Is there a gap in a qutrit chain with the moves 01 ↔ 02, 10 ↔ 20 and 12 ↔ 21?

Each site of an infinite chain has the states |0⟩, |1⟩, |2⟩, and H = Σhᵢ, where hᵢ acts on 2 consecutive sites as P₁ + P₂ + P₃, with orthogonal projectors on
P₁: |01⟩ − 3|02⟩
P₂: |10⟩ − 2|20⟩
P₃: 2|12⟩ − |21⟩
Bound Δ, the infimum of the positive spectrum over all finite defects and domain walls between zero-energy states.

All bounds are rounded outwards (lower ones down, upper ones up). The percentage width comes from the printed bounds.

The moves conserve the count N(1) + N(2). Up to period 3, the repeating patterns on which no term acts are 0, 1 and 2.

Upper bounds. H maps a finite defect in such patterns only to other shapes and positions of it, and any positive level among these is at least Δ (z is the Bloch phase per step, tried at ±1). A search of hundreds of defects for low levels gave these examples:
- …111 2 111… only hops, in steps of 1. On it 5H = 5 − 2z − 2z⁻¹. At z = 1 this is 1/5.
- …000 11 000…, …000 21 000…, …000 12 000… and …000 22 000… form a closed class, which stays in place. On it 10H = [[3,−3,−4,0], [−3,13,−4,−4], [−4,−4,17,−3], [0,−4,−3,17]]. Here the lowest level is at most 0.03257, a root of 250x³ − 1000x² + 1015x − 32.
- …000 1 000… and …000 2 000… form a closed class, which stays in place. On it 10H = [[3,−7], [−7,17]]. Here the lowest level is (10 − 7√2)/10 ≤ 0.0100506.

On 3 sites, h₁+h₂ splits the strings on which it acts into connected classes:
001 002 (and 1 more with this spectrum): [[1,−3], [−3,9]]/10, eigenvalues 0, 1
010 020: [[3,−7], [−7,17]]/10, characteristic polynomial 50x² − 100x + 1, eigenvalues (10 − 7√2)/10, (10 + 7√2)/10
011 012 021 022: [[1,0,−3,0], [0,9,−4,−3], [−3,−4,11,0], [0,−3,0,9]]/10, characteristic polynomial x(x − 1)(50x² − 100x + 37), eigenvalues 0, (10 − √26)/10, 1, (10 + √26)/10
101 102 201 202: [[3,−3,−4,0], [−3,11,0,−4], [−4,0,9,−3], [0,−4,−3,17]]/10, eigenvalues 0, 1 (×2), 2
110 120 210 220: [[1,−2,0,0], [−2,8,−2,0], [0,−2,2,−2], [0,0,−2,4]]/5, characteristic polynomial x(x − 1)(25x² − 50x + 8), eigenvalues 0, (5 − √17)/5, 1, (5 + √17)/5
112 121 211 (and 1 more with this spectrum): [[4,−2,0], [−2,5,−2], [0,−2,1]]/5, eigenvalues 0, 3/5, 7/5

A short certificate, checked exactly, is M = {h₁,h₂} + ΣᵢΣ_P aᵢ(P) Pᵢ ≥ 0, where h = ΣP:
projector | a₁, a₂ | 1 − Σa
P₁ | 197/199, 0 | 2/199
P₂ | 0, 197/199 | 2/199
P₃ | 5/7, 384/1393 | 2/199
The anticommutators have total weight 1 at distance 1, as in H², and farther terms commute and have products ≥ 0. So the translates of M add up to at most H² − (2/199)H, and Δ ≥ 2/199. On each class of connected states on which a term acts, M is
001 002 (and 1 more with this spectrum): [[0,0], [0,0]], eigenvalues 0 (×2)
010 020: eigenvalues 2.56×10⁻⁹, 3.94
011 012 021 022: eigenvalues 0, 0.00536, 197/199, 1.78
101 102 201 202: [[1,−3,−2,6], [−3,9,6,−18], [−2,6,4,−12], [6,−18,−12,36]]/25, eigenvalues 0 (×3), 2
110 120 210 220: eigenvalues 0, 0.00283, 197/199, 3.06
112 121 211 (and 1 more with this spectrum): eigenvalues 0, 0.0241, 1.29

Lower bounds. Let εₘ be the least nonzero level of m consecutive terms with open ends. Terms more than 1 apart commute, so their products are ≥ 0, and ‖h‖ ≤ 1. Squaring the block and adding its translates, as Knabe did, then gives Δ ≥ (mεₘ − 1)/(m − 1), which no length below makes positive. More flexibly, a semidefinite program makes Σᵢⱼhᵢhⱼ/(m − |i − j|) − γΣhᵢ/m + Y⊗1 − 1⊗Y ≥ 0 on the block, where Y acts on the excited states of m − 1 terms, within each class of strings that they connect. Over all translates Y cancels and only distant products are missing, so H² ≥ γH and Δ ≥ γ.
m | largest matrix | εₘ ≥ | in the class of | unknowns in Y | γ | seconds
2 | 4 | 0.0100 | 010 | 3 | 0.0100504 | 0.04
3 | 8 | 0.0100 | 0010 | – | not run | 0.02
4 | 16 | 0.0100 | 00010 | – | not run | 0.04
5 | 32 | 0.0100 | 000010 | – | not run | 0.08
6 | 64 | 0.0100 | 0000010 | – | not run | 0.2
7 | 128 | 0.0100 | 00000010 | – | not run | 0.7

What mattered at m = 2. Each version of that inequality is limited by a worst block state (uncertified), whose products at distance 0, 1, … add up to about the best γ, in units of its energy.
version | % of its energy in the leading parts of h | products by distance | γ
Y = 0 | P₁: 50, P₂: 50 | 1.000, −1.980 | none
full | P₁: 50, P₂: 50 | 1.0000, −0.9899 | 0.0100504

So 0.0100504 ≤ Δ ≤ 0.0100506, a width of 0.0020% of the upper bound.